A strict-correlation bound on the ground state of two electrons hopping on 8 sites of a diamond lattice

A finite lattice model has two spin-½ electrons, at most two per site. With coordinates in units of 1/√3, the sites are A (3,1,0), B (2,2,1), C (1,1,2), D (2,0,3), E (0,2,3), F (3,1,4), G (1,3,4), H (2,2,5). The Coulomb pair energy 36/r is rounded to w = 36, 22, 19, 16, 14, 13, 12 at squared distances r² = 1, 8/3, 11/3, 16/3, 19/3, 8, 9. A pair on one site has w = 70. With n_i counting the particles on site i, the Hamiltonian is Ĥ = T + W, where W is the total repulsion and T hops with amplitude −t = −2 along the bonds AB, BC, CD, CE, DF, EG, FH, GH. E₀ is its lowest eigenvalue.

Bounds are rounded outwards (lower ones down, upper ones up). Gaps come from the printed numbers.

The pair energies are
   A  B  C  D  E  F  G  H
A 70 36 22 19 14 16 13 12
B    70 36 22 22 19 19 16
C       70 36 36 22 22 19
D          70 22 36 19 22
E             70 19 36 22
F                70 22 36
G                   70 36
H                      70

Upper bounds. Without hopping, the best configuration (list of occupied sites) is AH, with repulsion 12, so E₀ ≤ 12. A trial vector from diagonalizing 64 states of least |S_z| gives E₀ ≤ 8.834, with ⟨n⟩ = A 0.85, B 0.14, C 0.01, D 0.01, E 0.07, F 0.07, G 0.32, H 0.54 (rounding makes them total 2.01). Gaps are relative to the 3.166 that hopping gains.

Lower bounds. For any potential u, Ĥ = (T + Σ u_i n_i) + (W − Σ u_i n_i). The first part describes free fermions, and is at least the sum of its lowest filled levels, which are rounded down here. The second is classical, and is at least its minimum over the 36 configurations.
1. Take u = 0. The filled levels sum to −2·4.272 = −8.544. The classical minimum is 12, at AH. So E₀ ≥ 3.456 (gap 170%).
2. Take the mean field of the trial occupations, Σ_{j≠i} w_ij ⟨n_j⟩ + 35⟨n_i⟩, rounded and shifted: u = (6, 12, 4, 0, 1, 5, 7, 5). The filled levels sum to −2·1.774 = −3.548. The classical minimum is 16 − 17 = −1, at BH. So E₀ ≥ −4.548 (gap 423%).
3. Maximize over u, which is Kohn–Sham theory with the strictly correlated functional, and round: u = (0, 4, 7, 6, 3.6, 4.6, 2.6, 1.6). The filled levels sum to −2·1.000 = −2.000. The classical minimum is 14 − 3.6 = 10.4, at AE (tied with AG, AH, BF, BH, CF, CH and DG). So E₀ ≥ 8.400 (gap 14%).

Before u is rounded, mixtures of the free ground states and of the classical minima share one density, A 0.73, B 0.19, C 0.06, D 0.02, E 0.12, F 0.09, G 0.33, H 0.46 (uncertified). The gap of 0.434 has two sources: the trial vector lies 0.258 above step 3's sum of levels and 0.176 above its classical minimum. Eight of the vector's likeliest configurations are
configuration | repulsion W | Σu | W − Σu above its minimum | probability
AH | 12 | 1.6 | 0 | 0.446
AG | 13 | 2.6 | 0 | 0.280
BH | 16 | 5.6 | 0 | 0.085
AE | 14 | 3.6 | 0 | 0.063
AF | 16 | 4.6 | 1 | 0.056
BG | 19 | 6.6 | 2 | 0.034
BF | 19 | 8.6 | 0 | 0.014
CH | 19 | 8.6 | 0 | 0.0061

Changing the hopping, with u optimized anew and each gap relative to that hopping's gain:
t | E₀ ≥, with u = 0 | E₀ ≥, best u | E₀ ≤ | gap
1 | 7.7 | 10.827 | 10.910 | 7.6%
2 | 3.4 | 8.400 | 8.834 | 14%
8 | −22.2 | −15.03 | −10.09 | 22%
20 | −73.5 | −65.46 | −57.30 | 12%
80 | −329.8 | −321.11 | −309.91 | 3.5%